Bottom of the lowest band, from local energies, in a body-centred orthorhombic lattice with space group Ima2

A particle in the infinite continuum has H = −∇² + V, where

V = −4 C₁ − 4 C₂ + 2 C₃
C₁ = sin x sin y
C₂ = cos y cos z
C₃ = sin 2z

The coordinates are the phases bᵢ·r of the conventional cell's reciprocal basis, so ∇² = ∂x² + 0.75∂y² + 1.25∂z², with energies in units of ħ²b₁²/2m. Reciprocal vectors G = (h, j, l) have integer entries with h + j + l even, and |G|² = h² + 0.75j² + 1.25l². Bound the least energy E₀, which is measured from V's mean.

Bounds are rounded outwards (lower ones down, upper ones up). Percentages come from the printed numbers.

Term by term V ≥ −(4×1 + 4×1 + 2×1) = −10, and subdividing the cell proves V ≥ v = −7.06. To improve on E₀ ≥ −7.06, write H = (∇ + ∇S)†·(∇ + ∇S) + ε, with S real and periodic. Here ε = V + ∇²S − |∇S|² is the local energy of exp(−S). The first term is nonnegative and annihilates exp(−S), so min ε ≤ E₀ ≤ max ε (Barta).

Build S from C₁, C₂ and C₃. Each symmetrized wave C below has −∇²C = tC, so its coefficient in ∇Cᵢ·∇Cⱼ is that in CᵢCⱼ times (tᵢ + tⱼ − t)/2.

wave | t | size at most
C₁ | 1.75 | 1
C₂ | 2 | 1
C₃ | 5 | 1
C₄ = cos y sin z | 2 | 1
C₅ = cos 2y | 3 | 1
C₆ = cos 2x | 4 | 1
C₇ = cos 2z | 5 | 1
C₈ = sin x sin 2y cos z | 5.25 | 1
C₉ = sin x sin y sin 2z | 6.75 | 1
C₁₀ = cos 2x cos 2y | 7 | 1
C₁₁ = cos 2y cos 2z | 8 | 1
C₁₂ = cos y sin 3z | 12 | 1
C₁₃ = cos 4z | 20 | 1

C₁² = 1/4 − (1/4) C₅ − (1/4) C₆ + (1/4) C₁₀, so |∇C₁|² = 7/16 − (1/16) C₅ + (1/16) C₆ − (7/16) C₁₀
C₁C₂ = (1/2) C₈, so ∇C₁·∇C₂ = −(3/8) C₈
C₁C₃ = C₉, so ∇C₁·∇C₃ = 0
C₂² = 1/4 + (1/4) C₅ + (1/4) C₇ + (1/4) C₁₁, so |∇C₂|² = 1/2 + (1/8) C₅ − (1/8) C₇ − (1/2) C₁₁
C₂C₃ = (1/2) C₄ + (1/2) C₁₂, so ∇C₂·∇C₃ = (5/4) C₄ − (5/4) C₁₂
C₃² = 1/2 − (1/2) C₁₃, so |∇C₃|² = 5/2 + (5/2) C₁₃

For S = s₁C₁ + s₂C₂ + s₃C₃, ε has mean −0.4375 s₁² − 0.5 s₂² − 2.5 s₃², and its terms include C₁ times −4 − 1.75 s₁, C₂ times −4 − 2 s₂ and C₃ times 2 − 5 s₃.

The coefficients −16/7, −2 and 0.4 would make ∇²S cancel V. Tuned for a term-by-term estimate, S = −0.88 C₁ + 0.4 C₃ gives
ε = −0.7388 − 2.46 C₁ − 4 C₂ + 0.0484 C₅ − 0.0484 C₆ + 0.3388 C₁₀ − 0.4 C₁₃.
The waves add up to at most 7.296 in size, so E₀ ≥ −8.04, which is no better than v.

Tuned for the true minimum, S = −0.99 C₁ − 0.71 C₂ + 0.28 C₃ gives
ε = −0.87684375 − 2.2675 C₁ − 2.58 C₂ + 0.6 C₃ + 0.497 C₄ − 0.00175625 C₅ − 0.06125625 C₆ + 0.0630125 C₇ + 0.527175 C₈ + 0.42879375 C₁₀ + 0.25205 C₁₁ − 0.497 C₁₂ − 0.196 C₁₃.
At (π/2, 0, 0), ε ≈ −3.71, and subdivision proves −3.97 ≤ ε ≤ 3.7 everywhere.

Since min ε is concave in S, it can be maximized numerically, and then proved by subdivision. The listed waves join S in order of their terms' sizes in the last ε above. The shortfall is measured from the upper end of −2.856 ≤ E₀ ≤ −2.855, which Ritz's method and a Schur complement give in 525 fully symmetric functions (the ground state is positive, so it has that symmetry).

waves in S | rounded coefficients of C₁, C₂, C₃ | E₀ ≥ | relative shortfall | time
C₁, C₂ and C₃ | −0.99, −0.71, 0.28 | −3.97 | 39% | 43 ms
+ C₄, C₈ | −1.1, −0.96, 0.22 | −3.61 | 26% | 0.1 s
+ C₁₀, C₁₁, C₁₂ | −1.3, −1.1, 0.27 | −3.30 | 16% | 0.5 s
+ C₅, C₆, C₇, C₉, C₁₃ | −1.3, −1.1, 0.27 | −3.14 | 10% | 1.9 s
+ 13 more from the previous row's ε | −1.3, −1.2, 0.29 | −3.01 | 5.4% | 0.9 s

Add one wave to C₁, C₂ and C₃ and optimize again, for six of the ten others. C₄ with a rounded coefficient of 0.22 gives E₀ ≥ −3.62 (removing 31% of the shortfall), C₁₀ with 0.068 gives −3.66 (28%), C₁₁ with 0.048 gives −3.92 (4.5%), C₁₂ with −0.046 gives −3.79 (16%) and C₁₃ with −0.012 gives −3.89 (7.2%). C₈ removes little or nothing.

Second-order perturbation theory gives −4²×(1/4)/1.75 − 4²×(1/4)/2 − 2²×(1/2)/5 ≈ −4.686, which is provably too low, by about 64% of |E₀|.